Anticommuting sets for the transverse-field Ising model on an infinite decorated chain of three sites per cell

Each site has a spin ½ with Pauli matrices X, Y, Z, and a string is a product of these. H is the sum of h over all shifts of the site numbers by multiples of 3. Enclose the ground-state energy per cell, e₀, for
  (a) h = −Z₁Z₂ − 3Z₁Z₃ − 3Z₁Z₅ − 4Z₂Z₄ − Z₃Z₄ − 4Z₃Z₆ − 4X₁ − 5X₂ − 5X₃
  (b) h = −3Z₁Z₂ − 3Z₁Z₃ − 3Z₁Z₅ − 3Z₂Z₄ − 3Z₃Z₄ − 3Z₃Z₆ − X₁ − X₂ − X₃
  (c) h = Z₁Z₂ + Z₁Z₃ + Z₁Z₅ + Z₂Z₄ + Z₃Z₄ + Z₃Z₆ − 4X₁ − 4X₂ − 4X₃

Bounds are rounded outwards (lower ones down, upper ones up). Percentages come from the rounded numbers as printed.

(a) Giving each term its own lowest eigenvalue, e₀ ≥ −30. After averaging the state over shifts, a string and its shifts have the same mean. These terms anticommute:
  Z₁Z₂ with X₁, X₂
  Z₁Z₃ with X₁, X₃
  Z₁Z₅ with X₁, X₅
  Z₂Z₄ with X₂, X₄
  Z₃Z₄ with X₃, X₄
  Z₃Z₆ with X₃, X₆
A sum Σ aP of mutually anticommuting strings squares to Σ a², so it is at least −√(Σ a²). Splitting the terms into such groups,
  −4X₁ − 3Z₁Z₃ ≥ −√(16 + 9) = −5
  −5X₂ − 4Z₂Z₄ ≥ −√(25 + 16) = −√41
  −5X₃ − 4Z₃Z₆ ≥ −√(25 + 16) = −√41
  −Z₁Z₂ − Z₃Z₄ − 3Z₁Z₅ ≥ −5 (term by term)
and e₀ ≥ −10 − 2√41 ≥ −22.8063.

Putting a = ⟨P⟩ gives Σ⟨P⟩² ≤ 1 on any such set. These inequalities can be added with weights, even where the sets overlap. The weighted sets
  1 × {Z₁Z₂, X₂}
  2 × {Z₁Z₃, X₁}
  1 × {Z₁Z₃, X₃}
  4 × {Z₂Z₄, X₂}
  1 × {Z₃Z₄, X₃}
  2 × {Z₁Z₅, X₁}
  1 × {Z₁Z₅, X₅}
  4 × {Z₃Z₆, X₃}
add up to ⟨Z₁Z₂⟩² + 3⟨Z₁Z₃⟩² + 3⟨Z₁Z₅⟩² + 4⟨Z₂Z₄⟩² + ⟨Z₃Z₄⟩² + 4⟨Z₃Z₆⟩² + 4⟨X₁⟩² + 6⟨X₂⟩² + 6⟨X₃⟩² ≤ 16. By Cauchy–Schwarz, with each squared coupling divided by its coefficient in that sum,
  ⟨h⟩² ≤ 16·(1 + 9/3 + 9/3 + 16/4 + 1 + 16/4 + 16/4 + 25/6 + 25/6) = 1360/3,
so e₀ ≥ −21.2917.

For an upper bound, take these blocks side by side (unnormalized, with Z = 1 on ↑), repeated every three sites:
  5|↑⟩ + |↓⟩ on site 1, with ⟨X₁⟩ = 5/13, ⟨Z₁⟩ = 12/13
  3|↑⟩ + |↓⟩ on site 2, with ⟨X₂⟩ = 3/5, ⟨Z₂⟩ = 4/5
  5|↑⟩ + |↓⟩ on site 3, with ⟨X₃⟩ = 5/13, ⟨Z₃⟩ = 12/13
A term's mean is the product of its parts' means in the blocks. This gives ⟨h⟩ = −(12/13)·(4/5) − 3·(12/13)·(12/13) − 3·(12/13)·(4/5) − 4·(4/5)·(12/13) − (12/13)·(12/13) − 4·(12/13)·(12/13) − 4·(5/13) − 5·(3/5) − 5·(5/13) ≤ −19.1857.

Hence −21.2917 ≤ e₀ ≤ −19.1857, a gap of 11% of the trial energy's depth below the spectrum's mean (at 0). A ring of 12 sites gives −19.277 (uncertified).

(b) Term by term, e₀ ≥ −21. Grouping the terms,
  −X₁ − 3Z₁Z₂ ≥ −√(1 + 9) = −√10
  −X₂ − 3Z₂Z₄ ≥ −√(1 + 9) = −√10
  −X₃ − 3Z₁Z₃ ≥ −√(1 + 9) = −√10
  −3Z₃Z₄ − 3Z₁Z₅ − 3Z₃Z₆ ≥ −9 (term by term)
and e₀ ≥ −9 − 3√10 ≥ −18.4869.

The weighted sets
  1 × {Z₁Z₂, X₂}
  1 × {Z₁Z₃, X₁}
  1 × {Z₂Z₄, X₂}
  1 × {Z₃Z₄, X₃}
  1 × {Z₁Z₅, X₁}
  1 × {Z₃Z₆, X₃}
add up to ⟨Z₁Z₂⟩² + ⟨Z₁Z₃⟩² + ⟨Z₁Z₅⟩² + ⟨Z₂Z₄⟩² + ⟨Z₃Z₄⟩² + ⟨Z₃Z₆⟩² + 2⟨X₁⟩² + 2⟨X₂⟩² + 2⟨X₃⟩² ≤ 6. By Cauchy–Schwarz,
  ⟨h⟩² ≤ 6·(9 + 9 + 9 + 9 + 9 + 9 + 1/2 + 1/2 + 1/2) = 333,
so e₀ ≥ −3√37 ≥ −18.2483.

For an upper bound, take the uniform mixture with Z₁Z₂ = Z₁Z₃ = Z₃Z₄ = 1, repeated every three sites. Only products of the fixed strings have nonzero means, so ⟨Z₁Z₅⟩ = ⟨Z₂Z₄⟩ = ⟨Z₃Z₆⟩ = 1, ⟨X₁⟩ = ⟨X₂⟩ = ⟨X₃⟩ = 0. This gives ⟨h⟩ = −3 − 3 − 3 − 3 − 3 − 3 = −18.

Hence −18.2483 ≤ e₀ ≤ −18, a gap of 1.4% of the trial energy's depth below the spectrum's mean (at 0). A ring of 12 sites gives −18.131.

(c) Term by term, e₀ ≥ −18. Grouping the terms,
  −4X₁ + Z₁Z₂ ≥ −√(16 + 1) = −√17
  −4X₂ + Z₂Z₄ ≥ −√(16 + 1) = −√17
  −4X₃ + Z₁Z₃ ≥ −√(16 + 1) = −√17
  Z₃Z₄ + Z₁Z₅ + Z₃Z₆ ≥ −3 (term by term)
and e₀ ≥ −3 − 3√17 ≥ −15.3694.

The weighted sets
  1 × {Z₁Z₂, X₂}
  1 × {Z₁Z₃, X₁}
  1 × {Z₂Z₄, X₂}
  1 × {Z₃Z₄, X₃}
  1 × {Z₁Z₅, X₁}
  1 × {Z₃Z₆, X₃}
add up to ⟨Z₁Z₂⟩² + ⟨Z₁Z₃⟩² + ⟨Z₁Z₅⟩² + ⟨Z₂Z₄⟩² + ⟨Z₃Z₄⟩² + ⟨Z₃Z₆⟩² + 2⟨X₁⟩² + 2⟨X₂⟩² + 2⟨X₃⟩² ≤ 6. By Cauchy–Schwarz,
  ⟨h⟩² ≤ 6·(1 + 1 + 1 + 1 + 1 + 1 + 16/2 + 16/2 + 16/2) = 180,
so e₀ ≥ −6√5 ≥ −13.4165.

For an upper bound, take the state, repeated every three sites:
  5|↑↑↑⟩ + 7|↑↑↓⟩ + 6|↑↓↑⟩ + 6|↑↓↓⟩ + 5|↓↑↑⟩ + 6|↓↑↓⟩ + 6|↓↓↑⟩ + 5|↓↓↓⟩ on sites 2, 3 and 4, with ⟨X₂⟩ = 133/134, ⟨Z₂⟩ = 6/67, ⟨X₃⟩ = 66/67, ⟨Z₃⟩ = 1/134, ⟨X₄⟩ = 131/134, ⟨Z₄⟩ = ⟨Z₂Z₄⟩ = −6/67, ⟨Z₃Z₄⟩ = −23/134
This gives ⟨h⟩ = (−6/67)·(6/67) + (−6/67)·(1/134) + (−6/67)·(6/67) − 6/67 − 23/134 + (1/134)·(1/134) − 4·(131/134) − 4·(133/134) − 4·(66/67) ≤ −12.0987.

Hence −13.4165 ≤ e₀ ≤ −12.0987, a gap of 11% of the trial energy's depth below the spectrum's mean (at 0). A ring of 12 sites gives −12.375.